A trapped particle with a non-parabolic dispersion

(a) A particle on the line has the energy K + 4x², with ħ = 1 and K = p⁶ − p⁴, where p is its momentum. Enclose its lowest level among odd states, written 4E₀.
(b) As in (a), with K = p⁶ − 8p⁴.

Bounds are rounded outwards (lower ones down, upper ones up). Gaps and percentages come from the rounded numbers as printed.

(a) In momentum space the trap acts as the kinetic energy and K as the potential. Renaming p as x and dividing by 4 gives H = −d²/dx² + V. Here V = x⁶/4 − x⁴/4. Writing ψ = xf(|x|) makes f a radial function in 3 dimensions, with ∇²f = f″ + 2f′/x and weight x². Below, x stands for |x|.

For real W(x), integrating ‖f′ + Wf‖² by parts gives H = A†A + U, with A = d/dx + W and U = V + div W − W², where div W = W′ + 2W/x (it is enough to treat f that vanish near x = 0). As A†A ≥ 0, E₀ ≥ inf U, and a number lies under U if the difference can be written with no negative term.

With W = ax, U = x⁶/4 − x⁴/4 − a²x² + 3a, and inf U is largest near a = 0.986. For W = x,
  div W = 3 and W² = x²
  U = x⁶/4 − x⁴/4 − x² + 3
  U − 7/4 = x⁶/4 − x⁴/4 − x² + 5/4 = (x² − 3/2)²(x²/4 + 15/32) + (1/32)(x² − 5/2)² ≥ 0
so E₀ ≥ 7/4 = 1.75.

With W = bx³ + ax, U = (1/4 − b²)x⁶ − (2ab + 1/4)x⁴ + (5b − a²)x² + 3a, and inf U is largest near a = 0.820 and b = 0.264. For W = x³/4 + 13x/16,
  div W = 5x²/4 + 39/16 and W² = x⁶/16 + 13x⁴/32 + 169x²/256
  U = 3x⁶/16 − 21x⁴/32 + 151x²/256 + 39/16
  U − 39/16 = 3x⁶/16 − 21x⁴/32 + 151x²/256 = (3/16)x²(x² − 7/4)² + x²/64 ≥ 0
so E₀ ≥ 39/16 > 2.437.

Upper bound. The mean energy of any trial state is at least E₀. The state f = e^(−ax²/2) has ⟨xⁿ⁺²⟩/⟨xⁿ⟩ = (n + 3)/(2a), and kinetic energy 3a/2. So ⟨H⟩ = 3a/2 + 105/(32a³) − 15/(16a²), which has a minimum near a = 1.47, and a = 3/2 gives E₀ ≤ 9/4 + 35/36 − 5/12 = 101/36 < 2.806.

A more flexible state does better. Take f = (1 + x²)φ with φ = e^(−9x²/8), so that f′/φ = −9x³/4 − x/4. Averaging over the normalized φ², ⟨xⁿ⁺²⟩/⟨xⁿ⟩ = 2(n + 3)/9, so ⟨x²⟩ = 2/3, ⟨x⁴⟩ = 20/27, ⟨x⁶⟩ = 280/243, ⟨x⁸⟩ = 560/243 and ⟨x¹⁰⟩ = 12320/2187. Then
  norm = ⟨x⁴ + 2x² + 1⟩ = 20/27 + 4/3 + 1 = 83/27
  kinetic = ⟨81x⁶/16 + 9x⁴/8 + x²/16⟩ = 35/6 + 5/6 + 1/24 = 161/24
  potential = ⟨x¹⁰/4 + x⁸/4 − x⁶/4 − x⁴/4⟩ = 3080/2187 + 140/243 − 70/243 − 5/27 = 3305/2187
and E₀ ≤ (161/24 + 3305/2187)/(83/27) < 2.674.

So 2.437 ≤ E₀ ≤ 2.674, a gap of 8.8% of the height above the bottom of the well (2.68). Numerically (uncertified) E₀ ≈ 2.6394. On the same scale the lower bounds 1.750 and 2.437 miss it by 33% and 7.6%, and the upper bounds 2.806 and 2.674 by 6.2% and 1.3%.

(b) Here V = x⁶/4 − 2x⁴.

With W = ax³, U = (1/4 − a²)x⁶ − 2x⁴ + 5ax², and inf U is largest near a = 0.0863. For W = x³/8,
  div W = 5x²/8 and W² = x⁶/64
  U = 15x⁶/64 − 2x⁴ + 5x²/8
  U + 145/8 = 15x⁶/64 − 2x⁴ + 5x²/8 + 145/8 = (15/64)x²(x² − 28/5)² + (5/8)(x² − 269/50)² + 139/4000 ≥ 0
so E₀ ≥ −145/8 > −18.13.

With W = bx³ + ax, U = (1/4 − b²)x⁶ − (2ab + 2)x⁴ + (5b − a²)x² + 3a, and inf U is largest near a = −2.25 and b = 0.500. For W = x³/2 − 9x/4,
  div W = 5x²/2 − 27/4 and W² = x⁶/4 − 9x⁴/4 + 81x²/16
  U = x⁴/4 − 41x²/16 − 27/4
  U + 40/3 = x⁴/4 − 41x²/16 + 79/12 = (1/4)(x² − 41/8)² + 13/768 ≥ 0
so E₀ ≥ −40/3 > −13.34.

Upper bound. Take f = φ = x¹³ e^(−3x²/2), so that f′/φ = 13/x − 3x. Averaging over the normalized φ², ⟨xⁿ⁺²⟩/⟨xⁿ⟩ = (n + 29)/6, so ⟨1/x²⟩ = 2/9, ⟨x²⟩ = 29/6, ⟨x⁴⟩ = 899/36 and ⟨x⁶⟩ = 9889/72. Then
  kinetic = ⟨9x² − 78 + 169/x²⟩ = 87/2 − 78 + 338/9 = 55/18
  potential = ⟨x⁶/4 − 2x⁴⟩ = 9889/288 − 899/18 = −4495/288
and E₀ ≤ 55/18 − 4495/288 = −1205/96 < −12.55.

So −13.34 ≤ E₀ ≤ −12.55, a gap of 13% of the height above the bottom of the well (6.12). Numerically (uncertified) E₀ ≈ −12.842. On the same scale the lower bounds −18.13 and −13.34 miss it by 86% and 8.1%, and the upper by 4.8%.